Weighted clusters for the spin-1/2 Heisenberg model in a field on the bond-decorated Shastry–Sutherland lattice, J = (1, 1, 1), h = 0.6

Spins 1/2 sit on the infinite Shastry–Sutherland lattice with an extra site on every bond. Its 2D cell has 14 sites (A1 to A4, B1 to B8, C1, C2), and B6(0,−1) is B6 shifted by (0,−1) cells. Each cell's 20 bonds form three symmetry classes:
class 1, J₁ = 1: A1–B3, A1–B4, A2–B2, A2–B5, A3–B6(0,−1), A3–B8, A4–B1, A4–B7 (making three-site paths)
class 2, J₂ = 1: A1–B1, A1–B2, A2–B4(1,0), A2–B6, A3–B5, A3–B7, A4–B3(0,−1), A4–B8(−1,0) (making three-site paths)
class 3, J₃ = 1: A1–C1, A2–C2, A3–C1(1,−1), A4–C2 (making three-site paths)
H = Σ J Sᵢ·Sⱼ − h Σ Sᶻᵢ counts each bond once, with h = 0.6 and ħ = 1. Bound the ground-state energy per site, e.

Bounds are rounded outwards (lower ones down, upper ones up), and the levels in the term-by-term sum down. Unless stated otherwise, gaps and percentages come from the printed numbers.

Let c₁, c₂, c₃ be the means of ⟨S·S⟩ over each class and m(A), m(B), m(C) those of ⟨Sᶻ⟩ over each letter's sites. Then e = (4/7)c₁ + (4/7)c₂ + (2/7)c₃ − (6/35)m(A) − (12/35)m(B) − (3/35)m(C). Let each bond take the field 0.12 |J| from an A site, 0.3 |J| from a B site and 0.3 |J| from a C site. One bond splits by its total Sᶻ, with levels −0.25 ± √0.2581, 0.04, 0.46. Term by term, e ≥ −(10/7) × 0.7581 = −1.0830.

Any state bounds e from above. These repeat a unit along the given cell vectors, perhaps with commuting or disjoint gates on top, so that interval arithmetic can evaluate them on the infinite lattice.
optimized unit | repeated by | e ≤
14 unentangled spins | (1,0) (0,1) | −0.4857
14 spins with 20 commuting gates exp(−iθSᶻSᶻ), one a bond, in local axes | (1,0) (0,1) | −0.6003
two 14-site clusters | (1,0) (0,2) | −0.5819
two 14-site clusters joined by six 4-site gates | (1,0) (0,2) | −0.6093

For Anderson's cluster bound, spread one cell's total couplings, 8 for c₁, 8 for c₂, 4 for c₃, −2.4 for m(A), −4.8 for m(B) and −1.2 for m(C), over the matching terms in a cluster, to make an operator W. Averaged over its symmetry copies, ⟨W⟩ = 14e in the ground state, so e ≥ λ/14 for its lowest eigenvalue λ. The weights can be tuned, and other terms added with weights that cancel over equivalent places, since neither changes that average. These are six of 50 clusters tried with tuned weights, each the best trade-off of bound and simplicity in its size range, except V, picked as a weaker contrast:
I, A1 with its five neighbours: A1, C1, B3, B4, B1, B2
II, a class-1 bond with its five neighbours and one further site: A1, B3, C1, B2, B4, B1, A4(0,1), A3(−1,1)
III, A1 with its five neighbours and three further sites: A1, C1, A3(−1,1), B3, B4, B1, B2, A2(−1,0), A4(0,1)
IV, A1 with its five neighbours and six further sites: A1, C1, A3(−1,1), B1, B2, A2, A4, C2, B3, B4, A2(−1,0), A4(0,1)
V, an octagon with four of its twelve neighbours: A1, B2, A2, B6, A3(0,1), B7(0,1), A4(0,1), B3, C1, C2, C1(1,0), C2(0,1)
VI, A1 with its five neighbours and eight further sites: A1, C1, A3(−1,1), B1, B2, A2, A4, C2, B3, B4, A2(−1,0), A4(0,1), B6, B8(−1,0)

The table has certified lower bounds on e, with the number of free weights in brackets. The gap is from a row's best bound to the best trial state's energy, relative to that energy's magnitude, 0.6093.
cluster | sites | bonds by class | equal weights | tuned weights | added pair terms | added three-site terms | gap | seconds
I | 6 | 2+2+1 | −0.6442 | −0.6442 (1) | none free | none free | 5.7% | 0.2
II | 8 | 2+3+2 | −0.6864 | −0.6250 (9) | −0.6240 (31) | −0.6239 (99) | 2.4% | 0.8
III | 9 | 2+4+2 | −0.6742 | −0.6212 (5) | −0.6207 (11) | −0.6206 (20) | 1.9% | 0.7
IV | 12 | 4+4+4 | −0.6921 | −0.6156 (9) | −0.6140 (29) | −0.6138 (72) | 0.74% | 5
V | 12 | 4+4+4 | −0.6742 | none free | none free | none free | 11% | 0.4
VI | 14 | 4+6+4 | −0.6822 | −0.6154 (11) | −0.6136 (43) | not run | 0.71% | 24
On VI, tuned weights close 92% of the gap from −0.6822 and added pair terms 2.5%. The 9 sites of III beat the 12 of V by 0.0536.

Number the sites of IV from 1 to 12. Each row's terms share its weight evenly.
for | terms | equal weight | mean in a ground state of that W | tuned weight
c₁ | 1–9, 1–10 | 4 | −0.278 | 6.47
c₁ | 4–7, 5–6 | 4 | −0.515 | 1.53
c₂ | 1–4, 1–5 | 4 | −0.334 | 6.53
c₂ | 9–12, 10–11 | 4 | −0.610 | 1.47
c₃ | 1–2 | 1 | −0.188 | 3.21
c₃ | 2–3 | 1 | −0.669 | 0.72
c₃ | 6–8, 7–8 | 2 | −0.389 | 0.07
m(A) | 1 | −0.4 | −0.341 | −0.7
m(A) | 3 | −0.4 | −0.253 | −0.33
m(A) | 6, 7 | −0.8 | −0.311 | −0.71
m(A) | 11, 12 | −0.8 | −0.314 | −0.66
m(B) | 4, 5 | −2.4 | 0.328 | −2.46
m(B) | 9, 10 | −2.4 | 0.288 | −2.34
m(C) | 2 | −0.6 | 0.241 | −1.16
m(C) | 8 | −0.6 | 0.371 | −0.04
Equal weights let c₂ be −0.610 on 9–12 but −0.334 on the equivalent 1–4. Tuning gives these two terms the weights 0.74 and 3.3, and both means become −0.343 in a mixture of the tuned W's lowest states. For total Sᶻ = −1, 0, 1, 2, 3, W's lowest levels are −8.5379, −8.6174, −8.6184, −8.5814, −8.5028, and no other sector goes below the least of them. With these rounded weights, interval Cholesky factorization proves W ≥ −8.6185, so e ≥ −0.6157. The table's −0.6156 comes from a separate certificate, with the weights tuned to seven decimals.

That optimum still tells apart operators that the lattice makes equivalent. Added terms equalize the sets (a), (b) and (c) in turn, each the best of up to four tried, using four of the 20 further free weights.
set | added terms | mean just before its turn | weight
(a) | SˣSˣ + SʸSʸ on 1–6, 1–7 | 0.066 | 0.068
(a) | SˣSˣ + SʸSʸ on 1–11, 1–12 | 0.067 | −0.175
(a) | SˣSˣ + SʸSʸ on 3–11, 3–12 | 0.141 | 0.107
(b) | SˣSˣ + SʸSʸ on 1–3 | 0.055 | −0.146
(b) | SˣSˣ + SʸSʸ on 6–7 | 0.128 | 0.146
(c) | SˣSˣ + SʸSʸ on 1–8 | −0.030 | 0.234
(c) | SˣSˣ + SʸSʸ on 2–11, 2–12 | −0.051 | −0.234
The 15 earlier weights are now 6.47, 1.53, 6.509, 1.491, 3.161, 0.649, 0.19, −0.46, −0.347, −0.859, −0.734, −2.426, −2.374, −0.969, −0.231. With this rounding, W ≥ −8.5985, so e ≥ −0.6142, a gain of 0.0015. With unrounded weights, the three steps bring 48%, 40% and 12% of the gain. The table's −0.6140 comes from a separate certificate, with all 29 free weights tuned to seven decimals.

The best lower bound is the table's entry for VI with added pair terms, whose certificate isn't printed. So −0.6136 ≤ e ≤ −0.6093, which is 0.1236 to 0.1279 below the unentangled state's −0.4857. Diagonalizing 14 sites with periods (1,0) (0,1) gives an uncertified −0.6159, which the lower bound rules out for the infinite lattice.
uncertified mean | optimum of cluster VI | best trial state | difference × coefficient in e
c₁ | −0.3409 | −0.3363 | 0.0026
c₂ | −0.3404 | −0.3365 | 0.0022
c₃ | −0.3401 | −0.3372 | 0.0008
m(A) | −0.3371 | −0.3624 | 0.0043
m(B) | 0.4308 | 0.4451 | −0.0049
m(C) | 0.4327 | 0.4446 | −0.0010
The last column adds up to 0.0040, which differs from cluster VI's gap of 0.0043 owing to rounding.

Retuning cluster IV, without added terms, at other values of h gives these bounds, beside some of its uncertified means:
h | e ≥ | m(A) | m(B) | m(C)
0 | −0.4997 | 0.00 | 0.00 | 0.00
0.2 | −0.5333 | −0.30 | 0.40 | 0.40
0.4 | −0.5739 | −0.32 | 0.42 | 0.42
0.8 | −0.6578 | −0.33 | 0.43 | 0.43
1 | −0.7003 | −0.33 | 0.43 | 0.43
1.4 | −0.7860 | −0.33 | 0.43 | 0.43
Used as a trial state at another h, the original ground state has energy e + (−(2/7)m(A) − (4/7)m(B) − (1/7)m(C))(h − 0.6), which can't be below that row's bound. Since e ≤ −0.6093, h = 1.4 gives (2/7)m(A) + (4/7)m(B) + (1/7)m(C) ≤ (−0.7860 + 0.6093)/(−0.8) ≤ 0.221 and h = 0.2 gives (2/7)m(A) + (4/7)m(B) + (1/7)m(C) ≥ (−0.5333 + 0.6093)/0.4 ≥ 0.190.